Electron capture from Li²⁺ (n = 3) into S¹⁵⁺ (n = 12)

An electron in ℝ³ has H = −½Δ − 16/r_A − 3/r_B in atomic units, with A and B fixed R apart. In ξ = (r_A+r_B)/R and η = (r_B−r_A)/R, the level 12mσ of SLi¹⁸⁺ has axial angular momentum m = 0, 2 nodes in ξ and 9 nodes in η, and 13nσ has one more in η (the names are those of the united atom). How close do their energies E come for 20 ≤ R ≤ 33?

Bounds are rounded outwards (lower ones down, upper ones up). Percentages and the tables' bounds on the gap come from the printed numbers.

A's n = 12 parabolic state with n₁ = 2, n₂ = 9 has E ≈ −8/9 − 3/R − 189/(8R²) − 4077/(32R³), and B's n = 3 state with n₂ = 0 has E ≈ −1/2 − 16/R + 48/R² − 128/R³. To order 1/R these uncertified curves meet at 13/(7/18) = 33.4, and with all their terms at 26.5. Their combinations have 9 + 0 = 9 or 10 nodes in η.

With E = −2p²/R², 2r_Ar_B(H−E) is the sum of X = −∂(ξ²−1)∂ + p²(ξ²−1) − 19Rξ on ξ > 1 and Y = −∂(1−η²)∂ + p²(1−η²) − 13Rη on |η| < 1. Both levels use X's third eigenvalue α, with Y's tenth or eleventh β. Those never coincide, so 12mσ and 13nσ can't cross. As α + β grows with p and vanishes at a level, the level is above a trial energy exactly when α + β > 0 there. On Laguerre and Legendre series, X and Y are diagonal plus a sum of squares. Dropping the squares beyond a cut gives exact floors under α and β, and zeroing the coefficients beyond it gives ceilings.
At R = 26.5848 and p = 19.2001, 12mσ has α ≤ −372.072 and β ≤ 372.068, so α + β ≤ −0.004, and 13nσ has α ≥ −372.073 and β ≥ 372.075, so α + β ≥ 0.002. In Y, 368.6(1−η²) − 345.6η crests at η = −0.47 with the value 449.6, 77.5 above 12mσ's β ≈ 372.1, so the electron has to tunnel from B to A.

At 26.5848, cuts at N Laguerre and L Legendre terms give:
N | L | 12mσ | 13nσ | apart by at least | time
4 | 23 | [−1.70, −1.03] | [−1.43, −0.95] | overlap | 20 ms
5 | 26 | [−1.17, −1.04] | [−1.07, −1.01] | overlap | 20 ms
5 | 29 | [−1.056, −1.042] | [−1.054, −1.040] | overlap | 20 ms
6 | 32 | [−1.04352, −1.04318] | [−1.04344, −1.04314] | overlap | 30 ms
7 | 35 | [−1.0432287, −1.0432246] | [−1.0431988, −1.0431947] | 0.0000258 | 30 ms
8 | 38 | [−1.0432253, −1.0432251] | [−1.0431953, −1.0431952] | 0.0000298 | 30 ms

From 20 to 33 the two trade places. The last column has each one's probability (uncertified) of being on B's side of the crest in Y's potential.
R | 12mσ | 13nσ | gap ≤ | on B
20 | [−1.203, −1.202] | [−1.122, −1.121] | 0.082 | >0.99, 0.02
26.58 | [−1.043304, −1.043303] | [−1.043244, −1.043243] | 6.1×10⁻⁵ | 0.93, 0.07
26.583 | [−1.043252, −1.043251] | [−1.043217, −1.043216] | 3.6×10⁻⁵ | 0.78, 0.22
26.5848 | [−1.04322521, −1.04322520] | [−1.04319527, −1.04319526] | 3.00×10⁻⁵ | 0.51, 0.50
26.586 | [−1.043211, −1.043210] | [−1.043179, −1.043178] | 3.3×10⁻⁵ | 0.30, 0.70
26.59 | [−1.043174, −1.043173] | [−1.043110, −1.043109] | 6.5×10⁻⁵ | 0.06, 0.94
33 | [−1.006, −1.005] | [−0.946, −0.945] | 0.061 | <0.01, >0.99

A table says nothing between its rows, but the product RE falls as R grows, by the virial theorem. So on a stretch [x, y] the gap is at least (y × 13nσ's floor at y − x × 12mσ's ceiling at x)/y. For instance,
on [31.2, 33], (31.2×1.014 − 33×0.946)/33 ≥ 0.0126;
on [29.9, 31.2], (29.9×1.021 − 31.2×0.97)/31.2 ≥ 0.00845;
on [28.97, 29.9], (28.97×1.026 − 29.9×0.988)/29.9 ≥ 0.00608;
on [26.58508, 26.58539], (26.58508×1.043221 − 26.58539×1.043188)/26.58539 ≥ 2.08×10⁻⁵;
on [26.58478, 26.58508], (26.58478×1.043225 − 26.58508×1.043192)/26.58508 ≥ 2.12×10⁻⁵;
on [26.58448, 26.58478], (26.58448×1.0432295 − 26.58478×1.0431956)/26.58478 ≥ 2.21×10⁻⁵;
on [20.1, 21.8], (20.1×1.199 − 21.8×1.093)/21.8 ≥ 0.0125;
on [20, 20.1], (20×1.202 − 20.1×1.12)/20.1 ≥ 0.0760.
65 stretches prove a gap of at least 2.00×10⁻⁵, 97 stretches (3.0 s) prove 2.80×10⁻⁵, and 159 stretches (5.2 s) prove 2.95×10⁻⁵. So the least gap is in [2.95×10⁻⁵, 3.00×10⁻⁵], which fixes it to 1.7%; its top end is 0.0060% of Li²⁺'s n = 3 binding energy.

The slopes of the two series differ by 13/R² − 143/R³ + 1.78/R⁴ = 0.0108 at R = 26.6. With that, Landau–Zener theory (no bound) gives even odds of capture in one passage at the radial speed π(3.00×10⁻⁵)²/(2 ln 2 × 0.0108) = 1.9×10⁻⁷.